Density-matrix bounds for HCPH⁺ as the orbital space grows

The model geometry is planar Cs, with these bond lengths in Å: C–P 1.55; C–H1 1.07; P–H2 1.38. Angles: H1–C–P 159°, H2–P–C 150°. Dihedral: H1–C–P–H2 180°. H(M) is the Coulomb Hamiltonian of 10 electrons in the 5 highest filled orbitals of restricted Hartree–Fock/cc-pVDZ and the first M − 5 of their MP2 natural virtual orbitals, with 6 inner orbitals (5 a′, 1 a″) kept full. This finite model is defined by its integrals in double precision, and its lower bounds say nothing about the continuum.

Orbitals (Cs labels; main atomic weights; outer means beyond the valence shells):
1 (a′): σ(C–P); C 2s 41%, P 3s 34%
2 (a′): σ(C–H1, P–H2); P 3s 19%, C 2p 17%, H1 1s 17%
3 (a′): σ(C–P, C–H, P–H); C 2p 37%, P 3p 28%, H2 1s 18%
4 (a′): in-plane π(C–P); P 3p 57%, C 2p 34%
5 (a″): π(C–P); P 3p 50%, C 2p 49%
6 (a′): in-plane π*(C–P); C 2p 60%, P 3p 28%
7 (a″): π*(C–P); C 2p 49%, P 3p 49%
8 (a′): σ*(C–P, P–H2); P 3s 30%, P 3p 20%, C 2s 18%
9 (a′): σ*(C–H1); H1 1s 57%, C 2s 18%, non-valence 10%
10 (a′): σ*(P–H2); P 3p 30%, H2 1s 27%, non-valence 33%
11 (a″): outer P d

E(M) is its lowest singlet eigenvalue, in millihartree (mEh) from the Hartree–Fock determinant Φ, at −379.3323 hartree. How tight are the lower bounds at M = 6, 7, 8, 9, 10 and 11, and does a bound for one space hold in the next?

Energy bounds are rounded outwards (lower ones down, upper ones up), and the tabulated MP2, CCSD and CCSD(T) energies towards E. The gaps and percentages that follow come from the printed numbers, and are rounded up where marked ≤.

⟨H⟩ is linear in the one- and two-electron density matrices (the moments), so its minimum under conditions that every state obeys is a lower bound, here certified in interval arithmetic. The minimizing moments are called the optimum. With annihilators a, occupations n = a†a and their total N, ⟨B†B⟩ ≥ 0 for any linear combination B of monomials aa (D), a†a† (Q) or a†a (G). For aaa (T1) or a†aa (T2), the three-electron terms cancel in ⟨B†B + BB†⟩ ≥ 0. The moments are spin-invariant, and obey the sum rules ⟨X(N − 10)⟩ = ⟨XS_z⟩ = 0 for X = 1 or a†a.

The MP2 occupations of orbitals 6 to 11 are 0.079, 0.074, 0.033, 0.014, 0.012, 0.0093. Full CI gives the trial states Ψ, which are numerically exact.
M | determinants | totally symmetric singlet functions | distinct moments | E ≤
6 | C(6,5)² = 36 | 16 | 237 | −32.2315
7 | C(7,5)² = 441 | 106 | 365 | −80.201
8 | C(8,5)² = 3,136 | 616 | 616 | −114.146
9 | C(9,5)² = 15,876 | 2,744 | 990 | −133.772
10 | C(10,5)² = 63,504 | 9,996 | 1,526 | −148.06
11 | C(11,5)² = 213,444 | 30,744 | 2,041 | −159.6

Lower bounds, each with its gap over the correlation energy −E(M) and its seconds (– was not run):
M | DQ | DQG | DQG+T1 | DQG+T1+T2
6 | −32.2316 (≤ 0.00032%, 0.03) | −32.2316 (≤ 0.00032%, 0.05) | −32.2316 (≤ 0.00032%, 0.09) | −32.2316 (≤ 0.00032%, 0.4)
7 | −275.2 (243%, 0.05) | −84.34 (5.2%, 0.1) | −83.12 (3.6%, 0.2) | −81.056 (1.1%, 1.4)
8 | −612 (436%, 0.2) | −125.59 (10%, 0.3) | −121.31 (6.3%, 0.5) | −115.251 (0.97%, 4.8)
9 | −927 (593%, 0.5) | −157.9 (18%, 0.9) | −144.33 (7.9%, 1.4) | −135.180 (1.1%, 15)
10 | −2030 (1271%, 1.0) | −185.9 (26%, 1.9) | −164.04 (11%, 3.8) | –
11 | −2046 (1182%, 3.3) | −205.7 (29%, 3.1) | −180.8 (13%, 7.5) | –
At M = 6 there are only two holes, for which Q is exact.

At M = 7 (moments are uncertified), the DQG optimum violates T1, for example on orbitals 4 [in-plane π(C–P)], 6 [in-plane π*(C–P)] and 7 [π*(C–P)]. Take B₁ = a₇↑a₆↑a₄↓ and B₂ = a₇↓a₆↑a₄↑ (braces are anticommutators).
rounded mean of | Ψ | DQG
{B₁†, B₁} = n₄↓n₆↑n₇↑ + (1−n₄↓)(1−n₆↑)(1−n₇↑) = 1 − n₄↓ − n₆↑ − n₇↑ + n₄↓n₆↑ + n₄↓n₇↑ + n₆↑n₇↑ | 0.0071 | 0.0065
{B₂†, B₂} = n₄↑n₆↑n₇↓ + (1−n₄↑)(1−n₆↑)(1−n₇↓) | 0.0046 | 0.0053
{B₁†, B₂} = [n₆↑ + (1−n₆↑)]a†₄↓a†₇↑a₇↓a₄↑ = a†₄↓a†₇↑a₇↓a₄↑ | 0.0049 | 0.0069
In the last column the cross term's size exceeds the Cauchy–Schwarz limit √(0.0065×0.0053) = 0.0059. For B = B₁ − B₂, ⟨B†B + BB†⟩ = 0.0065 + 0.0053 − 2×0.0069 = −0.0020, against 0.0019 in Ψ. Alone, this 2×2 block gives E ≥ −84.32, closing 0.5% of the gap.

At M = 7, the DQG optimum violates T2, for example on orbitals 4 [in-plane π(C–P)], 5 [π(C–P)] and 7 [π*(C–P)]. Take B₁ = a†₄↓a₇↓a₅↑ and B₂ = a†₄↑a₇↑a₅↑.
rounded mean of | Ψ | DQG
{B₁†, B₁} = (1−n₄↓)n₅↑n₇↓ + n₄↓(1−n₅↑)(1−n₇↓) = n₄↓ − n₄↓n₅↑ − n₄↓n₇↓ + n₅↑n₇↓ | 0.0076 | 0.0052
{B₂†, B₂} = (1−n₄↑)n₅↑n₇↑ + n₄↑(1−n₅↑)(1−n₇↑) | 0.0056 | 0.0044
{B₁†, B₂} = −[n₅↑ + (1−n₅↑)]a†₄↑a†₇↓a₇↑a₄↓ = −a†₄↑a†₇↓a₇↑a₄↓ | −0.0049 | −0.0069
In the last column the cross term's size exceeds the Cauchy–Schwarz limit √(0.0052×0.0044) = 0.0048. For B = B₁ + B₂, ⟨B†B + BB†⟩ = 0.0052 + 0.0044 − 2×0.0069 = −0.0042, against 0.0034 in Ψ. Alone, this 2×2 block gives E ≥ −84.21, closing 3.1% of the gap.

At M = 8, the DQG optimum violates T1, for example on orbitals 5 [π(C–P)], 7 [π*(C–P)] and 8 [σ*(C–P, P–H2)]. Take B₁ = a₈↓a₈↑a₇↑ and B₂ = a₇↑a₅↓a₅↑.
rounded mean of | Ψ | DQG
{B₁†, B₁} = n₇↑n₈↑n₈↓ + (1−n₇↑)(1−n₈↑)(1−n₈↓) = 1 − n₇↑ − n₈↑ − n₈↓ + n₇↑n₈↑ + n₇↑n₈↓ + n₈↑n₈↓ | 0.9359 | 0.9368
{B₂†, B₂} = n₅↑n₅↓n₇↑ + (1−n₅↑)(1−n₅↓)(1−n₇↑) | 0.0033 | 0.0012
{B₁†, B₂} = [n₇↑ + (1−n₇↑)]a†₈↑a†₈↓a₅↓a₅↑ = a†₈↑a†₈↓a₅↓a₅↑ | −0.0307 | −0.0449
In the last column the cross term's size exceeds the Cauchy–Schwarz limit √(0.9368×0.0012) = 0.0335. For B = B₁ + 15B₂, ⟨B†B + BB†⟩ = 0.9368 + 225×0.0012 − 30×0.0449 = −0.1402, against 0.7574 in Ψ. Alone, this 2×2 block gains next to nothing.

At M = 8, the DQG optimum violates T2, for example on orbitals 1 [σ(C–P)], 4 [in-plane π(C–P)], 5 [π(C–P)] and 6 [in-plane π*(C–P)]. Take B₁ = a†₅↓a₅↑a₄↑, B₂ = a†₆↓a₆↑a₄↑ and B₃ = a†₁↓a₄↑a₁↑.
rounded mean of | Ψ | DQG
{B₁†, B₁} = n₄↑n₅↑(1−n₅↓) + (1−n₄↑)(1−n₅↑)n₅↓ = n₅↓ + n₄↑n₅↑ − n₄↑n₅↓ − n₅↑n₅↓ | 0.0095 | 0.0095
{B₂†, B₂} = n₄↑n₆↑(1−n₆↓) + (1−n₄↑)(1−n₆↑)n₆↓ | 0.0066 | 0.0069
{B₃†, B₃} = n₁↑(1−n₁↓)n₄↑ + (1−n₁↑)n₁↓(1−n₄↑) | 0.0038 | 0.0042
{B₁†, B₂} = [n₄↑ + (1−n₄↑)]a†₅↑a†₆↓a₆↑a₅↓ = a†₅↑a†₆↓a₆↑a₅↓ | 0.0041 | 0.0066
{B₁†, B₃} = −[n₄↑ + (1−n₄↑)]a†₁↓a†₅↑a₅↓a₁↑ = −a†₁↓a†₅↑a₅↓a₁↑ | 0.0024 | 0.0047
{B₂†, B₃} = −[n₄↑ + (1−n₄↑)]a†₁↓a†₆↑a₆↓a₁↑ = −a†₁↓a†₆↑a₆↓a₁↑ | −0.0002 | −0.0010
For B = B₁ − B₂ − B₃, the last column gives ⟨B†B + BB†⟩ = 0.0095 + 0.0069 + 0.0042 − 2×0.0066 − 2×0.0047 − 2×0.0010 = −0.0040, against 0.0065 in Ψ. Alone, this 3×3 block gives E ≥ −125.56, closing 0.3% of the gap.

The best bounds enclose the fall in E at each step. The last two columns name the first trial state that lies below the smaller space's lower bound.
step | at least | at most | undercuts DQG | undercuts DQ
6 → 7 | −32.2316 − (−80.201) = 47.9694 | −32.2315 − (−81.056) = 48.8245 | M = 7 | M = 7
7 → 8 | −81.056 − (−114.146) = 33.09 | −80.201 − (−115.251) = 35.05 | M = 8 | none here
8 → 9 | −115.251 − (−133.772) = 18.521 | −114.146 − (−135.180) = 21.034 | M = 9 | none here
9 → 10 | −135.180 − (−148.06) = 12.88 | −133.772 − (−164.04) = 30.268 | M = 11 | none here
10 → 11 | −164.04 − (−159.6) = −4.44, but 0 since the spaces are nested | −148.06 − (−180.8) = 32.74 | none here | none here
So a bound does not carry over: the best one for M = 6, 7, 8 or 9 is provably false in the next space.

Floating-point approximations, and the side of E(M) on which the bounds put them:
M | MP2 | CCSD | CCSD(T)
6 | −18.0 above | −32.2315 undecided | −32.2315 undecided
7 | −64.3 above | −78.31 above | −79.22 above
8 | −101.8 above | −111.5 above | −112.68 above
9 | −118.7 above | −130.8 above | −132.19 above
10 | −130.2 above | −144.1 above | −146.38 above
11 | −141.2 above | −154.9 above | −157.9 above
With all 31 virtual orbitals, MP2 gives −254.0.